Stark shift of dibromophosphine at 15 kV/cm

Treat dibromophosphine (SMILES BrPBr) as a rigid rotor with principal axes a, b and c, ignoring nuclear spin. Its calculated dipole (B3LYP/def2-TZVPPD) is 1.03 D along the b axis and 0.54 D along the c axis. With no angular momentum about the field, a state is a function of the field's direction n = (x, y, z) in the frame (a, b, c). In GHz, with its rounded rotational constants, a coupling of 0.5034 per D·kV/cm and L = −i n×∇ on the unit sphere,

H = 9.51 L_x² + 1.01 L_y² + 0.916 L_z² − 7.78y − 4.08z.

Bound its lowest eigenvalue E, and how well 15 kV/cm orients the dipole. All claims are about this model, not about experiment.

Bounds, including derived ones and any figure marked "at least", are rounded outwards (lower ones down, upper ones up), and the field term's minimum is rounded down. Gaps and percentages come from the printed bounds.

The field term alone gives E ≥ −8.78492. To use the kinetic energy, take Barta's bound E ≥ min Hψ/ψ with ψ = exp(k·n). The linear part of this local energy is (10.426k_y − 7.78)y + (10.52k_z − 4.08)z, when k_x = 0, and the rest is −9.51(n×k)_x² − 1.01(n×k)_y² − 0.916(n×k)_z². Cancelling the linear part, with k ≈ (0, 0.746, 0.388), proves E ≥ −6.73. The better choice k = (0, 0.47, 0.245) has

Hψ/ψ ≈ −2.88y − 1.503z − 0.263x² − 0.571y² + 2.19yz − 2.101z².

Add 2.68(x² + y² + z² − 1), which is zero, and complete the squares:

2.417x² + 2.109(y + 0.5192z − 0.6827)² + 0.01068(z − 0.3474)² − 3.664.

Done in exact fractions, this gives E ≥ −3.67.

From above, k = (0, 0.65, 0.34) has |⟨n⟩| = coth 2|k| − 1/(2|k|) = 0.430703, with |k| = 0.733553, and energy (0.430703/0.733553)(5.213·0.65² + 5.26·0.34² − 7.78·0.65 − 4.08·0.34). Hence E ≤ −2.133.

For a convergent ladder, keep the spherical harmonics up to J, and within the rest replace the field term by its minimum, about −8.78492. That lowers H and leaves only shell J + 1 coupled; higher shells lie above 0.916(J + 2)(J + 3) − 8.78492. At J = 0 the coupled levels solve E = −7.78²/[3(1.641 − E)] − 4.08²/[3(1.735 − E)], the rest of shell 1 lies at −6.859, and the bound is the least of all these.

J | lower | Ritz (upper) | gap/|E| | time
0 | −6.9 | 0 | 311% | 5 ms
1 | −3.8 | −2.0 | 81% | 6 ms
2 | −2.228 | −2.209 | 0.86% | 6 ms
3 | −2.22045 | −2.22004 | 0.018% | 7 ms
4 | −2.2203113 | −2.2203063 | 0.00023% | 8 ms
5 | −2.2203102 | −2.2203101 | 4.5×10⁻⁶% | 10 ms

So the exponentials miss E by 65% from below and 3.9% from above, and the ladder passes them at J = 2 and J = 2. Second-order perturbation theory, −(7.78²/10.426 + 4.08²/10.52)/3 = −2.463, is too low by at least 0.24. Harmonic libration about the field, with quanta 4.056 and 12.93, gives half their sum less 8.78492, or −0.292, too high by at least 1.9. Taken alone, the dipole along b gives [−1.7808, −1.7807] and the dipole along c gives [−0.51501, −0.51500]; their sum is too low by at least 0.075.

E is concave in the field, and its slope against the relative field is −√(7.78² + 4.08²)⟨cos⟩, for the angle between dipole and field. At 14.85 and 15.15 kV/cm it is at least −2.18018 and −2.26072, against at most −2.22031 midway. So (−2.18018 + 2.22031)/0.01 ≤ √(7.78² + 4.08²)⟨cos⟩ ≤ (−2.22031 + 2.26072)/0.01, and for dibromophosphine ⟨cos⟩ lies in [0.4568, 0.4600]. The last Ritz state has ⟨n⟩ = (0, 0.407, 0.211), uncertified, for a dipole along (0, 0.886, 0.464). The next eigenvalue of this H, 1.926 above E without a field, lies in [0.7050073, 0.7050079] by the last row's matrices, which is 2.92531 to 2.92532 above it.

Gaps and ratios use the printed bounds unless stated. Intermediate decimals and uncertified values are each rounded from full precision, but the libration estimate uses the printed ones. The comparisons with E use the table's best bounds, which are tighter than the worked exponentials'.